Spectral gap of a quantum graph with nine vertices and 17 wires

The wires are AB, AE, AI, BC, BD, BF, CD, CE, CF, CH, DF, DG, DI, EF, FG, GH, HI of length 1. The Hamiltonian is −d²/dx², with ψ continuous and outgoing slopes that add up to zero at each vertex, so λ₁ = 0. Bound the gap λ₂. Then enclose the next levels.

Bounds are rounded outwards (lower ones down, upper ones up). Percentages and ratios come from the printed bounds.

No single cut disconnects the graph, so rearrangement compares it with a ring of the same length 17: λ₂ ≥ 4π²/289 ≥ 0.136.

From above, take ψ linear on each wire, with A = −9, B = −5, C = −1, D = 3, E = −9, F = −1, G = 10, H = 10, I = 4.

wire | ℓ | ∫ψ′² | ∫ψ | ∫ψ²
AB | 1 | 16 | −7 | 151/3
AE | 1 | 0 | −9 | 81
AI | 1 | 169 | −5/2 | 61/3
BC | 1 | 16 | −3 | 31/3
BD | 1 | 64 | −1 | 19/3
BF | 1 | 16 | −3 | 31/3
CD | 1 | 16 | 1 | 7/3
CE | 1 | 64 | −5 | 91/3
CF | 1 | 0 | −1 | 1
CH | 1 | 121 | 9/2 | 91/3
DF | 1 | 16 | 1 | 7/3
DG | 1 | 49 | 13/2 | 139/3
DI | 1 | 1 | 7/2 | 37/3
EF | 1 | 64 | −5 | 91/3
FG | 1 | 121 | 9/2 | 91/3
GH | 1 | 0 | 10 | 100
HI | 1 | 36 | 7 | 52
all | 17 | 769 | 3/2 | 1549/3

With its mean removed, λ₂ ≤ 769/(1549/3 − (3/2)²/17) = 156876/105305 ≤ 1.490.

On all such functions, ∫ψ′² − 1.47∫ψ² has the diagonal (1.53, 2.04, 2.55, 2.55, 1.53, 2.55, 1.53, 1.53, 1.53) and the off-diagonals −1.245 for ℓ = 1. Of its pivots 1.53, 1.03, 1.04, −6.25, 3.31, 6.25, 0.932, 0.188, 0.313, one is negative, so these functions' gap exceeds 1.47. The rest of a general ψ vanishes at the vertices, adds its energy without a cross term, and costs at least π². By Cauchy–Schwarz, 1/λ₂ ≤ 1/1.47 + 1/π², so λ₂ ≥ 1.279. Dividing the wires into equal elements, the same two arguments give:

length | nodes | lower | upper | width/upper | time
1 | 9 | 1.29 | 1.49 | 13% | 1 ms
1/2 | 26 | 1.325 | 1.372 | 3.4% | 2 ms
1/4 | 60 | 1.331 | 1.344 | 0.97% | 5 ms
1/8 | 128 | 1.3333 | 1.3363 | 0.22% | 10 ms

On a wire of length ℓ, a solution of energy k² is fixed by its end values, which allows an exact count. The number of levels below k² is Σ⌊kℓ/π⌋ plus the number of negative Gaussian pivots of the vertex matrix with diagonal Σ cot kℓ and off-diagonals −1/sin kℓ.

Here every kℓ is below π, so only the pivots count.

k | pivots, A to I | count
1.1549 | 1.32, 0.865, 0.826, −6.59, 2.75, 5.35, 0.777, 0.076, 0.0041 | 1
1.155 | 1.32, 0.864, 0.825, −6.61, 2.75, 5.34, 0.776, 0.075, −0.0052 | 2

The count alone gives 1.33379 ≤ λ₂ ≤ 1.33403, and its lower bound is 9.8 times the first one.

The same count encloses the next levels, here beside Friedlander's lower bound (nπ/34)² and the levels ((n − 1)π/17)² of an interval, which are no bound in general.

n | Friedlander | interval | lower | upper
3 | 0.0768 | 0.137 | 1.489 | 1.490
4 | 0.136 | 0.307 | 2.095 | 2.096
5 | 0.213 | 0.546 | 2.467 | 2.468
6 | 0.307 | 0.854 | 2.966 | 2.968
7 | 0.418 | 1.23 | 3.681 | 3.682
8 | 0.546 | 1.67 | 4.982 | 4.983
9 | 0.691 | 2.19 | 5.952 | 5.953
10 | 0.853 | 2.77 | 9.869 | 9.870
11 | 1.03 | 3.42 | 9.869 | 9.870
12 | 1.22 | 4.13 | 9.869 | 9.870